How low can the lattice energy of rigid-ion LaCl₃ be, over all crystal structures?

Ions are modelled as classical hard spheres with central point charges: La³⁺ of radius 1.15 Å and Cl⁻ of radius 1.8 Å. Two ions that don't overlap have the energy Z_i Z_j/r, with r in Å, so the unit is e²/(4πε₀ Å), about 14.4 eV. The radii only define a model, which needn't reproduce a real compound. Bound E₀, the infimum of the Ewald energy per formula unit over all periodic arrangements with the composition LaCl₃, at any density and with any cell.

Bounds are rounded outwards (lower ones down, upper ones up). Gaps and the bounds on M come from the printed energy bounds.

Onsager spreads each charge over its ion's surface. By Newton's theorem no pair energy changes, and the total with the self-energies Z²/(2R) is a nonnegative field energy. So E₀ ≥ −(9/1.15 + 3/1.8)/2 ≈ −(7.8261 + 1.6667)/2 ≥ −4.75. Shells of like sign may overlap, since that only lowers their repulsion. So the cations' shells can grow by δ if the anions' shrink by δ. The best δ solves 9/(1.15 + δ)² = 3/(1.8 − δ)², and δ = 0.72 gives E₀ ≥ −(9/1.87 + 3/1.08)/2 ≈ −(4.8128 + 2.7778)/2 ≥ −3.796.

The contact distances are La–La 2.3, La–Cl 2.95, Cl–Cl 3.6, and the radius ratio is 0.64. Each structure type (or its antitype) below has its free parameters tuned within a range and is shrunk until ions touch. Only the nearest shells are listed.
type | Cl around La | touching, to 0.5% | volume (Å³) | E, at most
ReO₃ | 6 at 2.95, 24 at 6.60 | La–Cl | 205 | −3.035
Y(OH)₃ (c/a = 0.65) | 3 at 2.95, 6 at 3.23 | La–Cl, Cl–Cl | 123 | −2.988
Na₃As (c/a = 2) | 3 at 3.12, 8 at 3.60–3.61 | Cl–Cl | 137 | −2.853
Li₃N (c/a = 0.95) | 2 at 2.95, 6 at 3.60 | La–Cl, Cl–Cl | 199 | −2.781
BiF₃ | 8 at 3.60, 6 at 4.16 | Cl–Cl | 144 | −2.660
AuCu₃ | 12 at 3.60, 24 at 6.24 | Cl–Cl | 132 | −2.657
The first is Pm-3m with a = 5.900, La at (0, 0, 0), Cl at (1/2, 0, 0).
The ReO₃ type lies 0.761 above the better smearing bound. No shells overlap in it, so all of that is field energy.

More generally, replace each pair energy by a smooth h_ij(r) that is no larger beyond contact. If the matrix of Fourier transforms ĥ_ij(k) is positive semidefinite, the sum of h over all pairs and self-pairs is a sum of squares over k, so E₀ ≥ −[h_LaLa(0) + 3h_ClCl(0)]/2. A semidefinite program takes h_ij as a Gaussian-smoothed pair energy plus a polynomial in r² times a Gaussian, and interval arithmetic verifies it. Its dual is the relaxed optimum, a set of neighbour shells (uncertified, and counted only above 0.02 neighbours) that no crystal need have. Gaps are relative to the best lattice energy found.
method | Cl touching La | h_LaLa(0), h_ClCl(0) | lower bound | gap | seconds (per Gaussian width)
ionic radii | – | 7.826, 0.556 | −4.75 | 57% | –
shifted radii | – | 4.813, 0.926 | −3.796 | 25% | –
degree 3 | 9.67 | 3.724, 0.982 | −3.335 | 9.9% | 0.5
degree 7 | 8.81 | 3.6769, 0.9374 | −3.245 | 6.9% | 0.7
degree 15 | 8.68 | 3.686, 0.929 | −3.237 | 6.7% | 1.4
degree 23 | 8.68 | 3.687, 0.929 | −3.237 | 6.7% | 2.2
So −3.237 ≤ E₀ ≤ −3.035.

nearest shells | relaxed optimum | ReO₃ type
La around La | 13.1 at 5.33, 12.7 at 8.31 | 6 at 5.90, 12 at 8.34
Cl around La | 8.68 at 2.95, 20.7 at 5.29 | 6 at 2.95, 24 at 6.60
Cl around Cl | 11.5 at 3.60, 14.7 at 5.51 | 8 at 4.17, 6 at 5.90
Without the hard cores between like charges, the bound falls to −3.414, and the optimum has Cl–Cl pairs at 2.89.

Write E = −3M/2.95, so that M is the Madelung constant at the contact distance. The ReO₃ type has M ≥ 2.984, and no arrangement of these ions has M > 3.184.